A Peierls distortion of the Kondo lattice model on the chain at n = 1

Spin-½ electrons move on an infinite one-dimensional lattice with sites A and B in each cell. Each site i also has a localized spin ½, labelled i′. Each cell's bonds, with the far end's cell offset in brackets, are A–B, B–A(1). Each site has two bonds.

  H = −Σ_bonds t T_ij + Σ_sites J_K S_i·S_i′,

with T_ij = Σ_σ (c†_iσ c_jσ + h.c.) and S_i the spin at i. Here t = 1 and J_K = −4. There is n = 1 electron per site, and e is the ground-state energy per site. A static distortion multiplies t by 1 + u on A–B, and by 1 − u on B–A(1), at an elastic cost Ku² per site, with |u| ≤ 1. For which K does the minimum of Φ = e(u) + Ku² provably lie at u ≠ 0, and where?

Bounds on e, Φ and |u| are rounded outwards (lower ones down, upper ones up), and the limits on K down. Gaps come from the printed numbers.

Lower bounds come from Anderson's argument. In a symmetry-averaged state equivalent terms have equal means, so one cell of H has the same mean as any cluster operator h with the same total coefficient for each type of term. That mean is at least the lowest level of h over all particle numbers. All sites are equivalent. At u ≠ 0 only the symmetries that keep the distortion count, so some types split. The coefficients are optimized on the sites A0 B0 A1, and then on A0 B0 A1 B1 A2, there with T_ij and S_i·S_j allowed on further pairs, in 9 s a point. Sites are named by position, so B1 is site B of cell 1. Upper bounds are from matrix-product states of bond dimension up to 56. The gap between the two is given relative to the energy 0.7269 that the undistorted trial state gains over uncorrelated sites, filled at random so as to minimize just the on-site terms. At u = 0 these have energy −1.0000.

At u = 0, with sites numbered from 1 as listed, the coefficients on three sites round to
  h = −2(T_12 + T_23)/2 − 8 S_2·S_2′.
With 0, 1, 2, … electrons the lowest levels are about 0.00, −2.73, −3.712, −3.712, −3.712, −2.73, 0.00. The proved minimum gives e ≥ −3.7116/2 = −1.8558.

At u = 0.5, the coefficients on three sites round to
  h = −1.5 T_12 − 0.5 T_23 − 1.28 S_1·S_1′ − 6.72 S_2·S_2′.
The levels are about 0.00, −2.71, −3.987, −3.995, −3.987, −2.71, 0.00. The proved minimum gives e ≥ −3.9955/2 ≥ −1.9978.

The table's other lower bounds, including all those on 5 sites, come from separate certificates that are not shown. Unless stated otherwise, what follows uses the better lower bound in each row.
u | lower bound, 3 sites | lower bound, 5 sites | upper bound | gap
0 | −1.8558 | −1.7639 | −1.7269 | 5.1%
0.1 | −1.8619 | −1.7733 | – | –
0.2 | −1.8798 | −1.8018 | −1.7810 | 2.9%
0.3 | −1.9088 | −1.8460 | −1.8334 | 1.7%
0.4 | −1.9481 | −1.9020 | −1.8948 | 0.99%
0.5 | −1.9978 | −1.9669 | −1.9630 | 0.54%
0.6 | −2.0574 | −2.0387 | −2.0368 | 0.26%
0.8 | −2.2021 | −2.1978 | −2.1975 | 0.041%
1 | −2.3723 | −2.3723 | – | –

The lattice distorts if some trial state has Φ below the lower bound at u = 0:
  u = 0.2: (−1.7639 + 1.7810)/0.2² proves it for K < 0.427
  u = 0.3: (−1.7639 + 1.8334)/0.3² proves it for K < 0.772
  u = 0.4: (−1.7639 + 1.8948)/0.4² proves it for K < 0.818
  u = 0.5: (−1.7639 + 1.9630)/0.5² proves it for K < 0.796
  u = 0.6: (−1.7639 + 2.0368)/0.6² proves it for K < 0.758
  u = 0.8: (−1.7639 + 2.1975)/0.8² proves it for K < 0.677
So u ≠ 0 for every K < 0.818. The bound from three sites would reach K < 0.533. If the trial energy at u = 0 were exact, the limit would be 1.352.

A symmetry reverses u, and e is concave in u since H is linear in it. So between grid points e lies above the chords of the lower bounds. At K = 0.65 the best trial state has Φ ≤ −2.0368 + 0.65 × 0.6² ≤ −1.8028.
range of u | slope of the chord | Φ is at least | verdict
0 to 0.1 | −0.094 | −1.7673 | excluded
0.1 to 0.2 | −0.285 | −1.7758 | excluded
0.2 to 0.3 | −0.442 | −1.7875 | excluded
0.3 to 0.4 | −0.56 | −1.7980 | excluded
0.4 to 0.5 | −0.649 | −1.8045 | possible
0.5 to 0.6 | −0.718 | −1.8062 | possible
0.6 to 0.8 | −0.7955 | −1.8048 | possible
0.8 to 1 | −0.8725 | −1.7818 | excluded
Solving for the crossings, and rounding outwards, leaves 0.44 ≤ |u| ≤ 0.67.

At K = 0.45, u = 0.8 gives Φ ≤ −1.9095, which leaves 0.79 ≤ |u| ≤ 1. At K = 1, u = 0.3 gives Φ ≤ −1.7434, which leaves |u| ≤ 0.4. At K = 4, u = 0 gives Φ ≤ −1.7269, which leaves |u| ≤ 0.12.